Classical spins with Dzyaloshinskii–Moriya, compass and single-ion terms on the checkerboard lattice, with J₁, D₁, J₂, K₂ and A

The infinite checkerboard lattice consists of the integer points (x, y) with x + y odd, with metric R² = x² + y². Only symmetries that also keep the grid of points with x and y both even count. Each site has a classical unit vector S in three dimensions, and each pair of class 1 has the energy J₁ S·S′ + D₁ n·(S×S′) and each pair of class 2 has the energy J₂ S·S′ + K₂(n·S)(n·S′). For the separation (x, y) from S to S′, n is the shortest integer vector along (x, y, 0). Each site adds A S_z².

class | R² | example | pairs per site
1 | 2 | (1,0) to (0,1) | 2
2 | 4 | (−1,0) to (1,0) | 1

Bound the ground-state energy per site, E₀, for (J₁, D₁, J₂, K₂, A) = (−6, 3, 2, 1, −3), (−1, 3, 1, −3, 3), (−5, −1, −3, 1, 1) and (1, 6, 3, 2, −1).

Decimal bounds are rounded outwards (lower ones down, upper ones up). Gaps come from the printed bounds.

The Luttinger–Tisza method relaxes |S| = 1 on every site to ⟨|S|²⟩ = 1 on average. The energy is then a quadratic form in Fourier modes, so E₀ ≥ min λ(k), where λ is the lowest eigenvalue of Λ = ½ Σ M e^(ik·r), summed over the separations r from one sublattice to another, with M the matrix of a bond S·MS′ (and twice the single-ion matrix at r = 0). Here k·r = ux + vy, and the sublattices are those of (0,1) and (1,0). The nonzero upper entries are
Λ(1x,1x) = J₂ cos 2v
Λ(1x,2x) = Λ(1y,2y) = Λ(1z,2z) = 2J₁ cos u cos v
Λ(1x,2z) = −2D₁ i cos u sin v
Λ(1y,1y) = J₂ cos 2v + K₂ cos 2v
Λ(1y,2z) = 2D₁ i sin u cos v
Λ(1z,1z) = J₂ cos 2v + A
Λ(1z,2x) = 2D₁ i cos u sin v
Λ(1z,2y) = −2D₁ i sin u cos v
Λ(2x,2x) = J₂ cos 2u + K₂ cos 2u
Λ(2y,2y) = J₂ cos 2u
Λ(2z,2z) = J₂ cos 2u + A

Symmetric points of the zone, with some exact eigenvalues, are:
k₁ = (0°, 0°): J₂ + A − 2J₁, 2J₁ + J₂ + A, and four more
k₂ = (90°, 0°): −J₂ − K₂, J₂, and four more
k₃ = (90°, 90°): −J₂ − K₂ (×2), −J₂ (×2), A − J₂ (×2)

For (−6, 3, 2, 1, −3), the largest singular value of M is √54 in class 1 and 3 in class 2, and the single-ion term is at least −3, so term by term E₀ ≥ −2·√54 − 3 − 3 ≥ −20.70.
In floating point, λ = −13, −8.2111, −5 at the symmetric points. The least found is −13.6368, at k = (32°, 0°). A grid of N steps along each reciprocal period misses at most B(2π/N)²/8, where B sums bounds on Λ's second derivatives in those phases. With B = 16, the grids N = 8, 64, 8192 (refined only where needed, in interval arithmetic) have the least λ = −13.5897, −13.6353, −13.6368, and so prove E₀ ≥ −14.9, −13.655, −13.6369, in 0.4 s. The eigenvector there would need |S|² = (0.95, 1.05) on the sublattices.
Noncoplanar spins, optimized in the 16-site cell with periods (2,2), (8,−8) (directions not listed), have energies per site, coupling by coupling, of (−10.0620, −2.8548, 1.3545, 0.1152, −1.9590) and E ≤ −13.4061. So −13.6369 ≤ E₀ ≤ −13.4061. Relative to the size of the upper bound, the gaps were 54% (terms) and 1.7% (Luttinger–Tisza).

For (−1, 3, 1, −3, 3), the largest singular value of M is √19 in class 1 and 2 in class 2, and the single-ion term is at least 0, so term by term E₀ ≥ −2·√19 − 2 ≥ −10.72.
Here λ = −3, −6.3246, −1 at the symmetric points. The least found is −6.3246, at k₂. With B = 9, the grids N = 8, 64, 8192 each have the least λ = −6.32456, and so prove E₀ ≥ −7.02, −6.336, −6.3246.
Noncoplanar spins, optimized in the 8-site cell with periods (4,0), (0,4) (directions not listed), have energies (0, −5.6920, 0.3163, −1.9744, 1.0256) and E ≤ −6.3245. So −6.3246 ≤ E₀ ≤ −6.3245. The gaps were 69% (terms) and 0.0016% (Luttinger–Tisza, all from the grid and rounding).

For (−5, −1, −3, 1, 1), the largest singular value of M is √27 in class 1 and 3 in class 2, and the single-ion term is at least 0, so term by term E₀ ≥ −2·√27 − 3 ≥ −13.40.
Here λ = −12.5125, −3, 2 at the symmetric points. The least found is −12.5126, at k = (1.4°, 1.4°). With B = 13, the grids N = 8, 64, 8192 have the least λ = −12.5125, −12.5125, −12.5126, and so prove E₀ ≥ −13.6, −12.529, −12.5127, in 0.1 s.
Coplanar spins with periods (2,0), (0,2), pointing along [−1378,1449,0] at (1,0); [−1449,1378,0] at (0,1), have energies (−9.98739, 0, −3, 0.47490, 0) and E ≤ −12.5124. So −12.5127 ≤ E₀ ≤ −12.5124. The gaps were 7.1% (terms) and 0.0024% (Luttinger–Tisza, at the level of rounding).

For (1, 6, 3, 2, −1), the largest singular value of M is √73 in class 1 and 5 in class 2, and the single-ion term is at least −1, so term by term E₀ ≥ −2·√73 − 5 − 1 ≥ −23.09.
Here λ = 0, −12.7577, −5 at the symmetric points. The least found is −12.7577, at k₂. With B = 19, the grids N = 8, 64, 8192 each have the least λ = −12.75765, and so prove E₀ ≥ −14.3, −12.781, −12.7577, in 0.1 s.
Noncoplanar spins, optimized in the 8-site cell with periods (4,0), (0,4) (directions not listed), have energies (0, −11.7478, −0.6118, 0, −0.3980) and E ≤ −12.7576. So −12.7577 ≤ E₀ ≤ −12.7576. The gaps were 81% (terms) and 0.00078% (Luttinger–Tisza, all from the grid and rounding).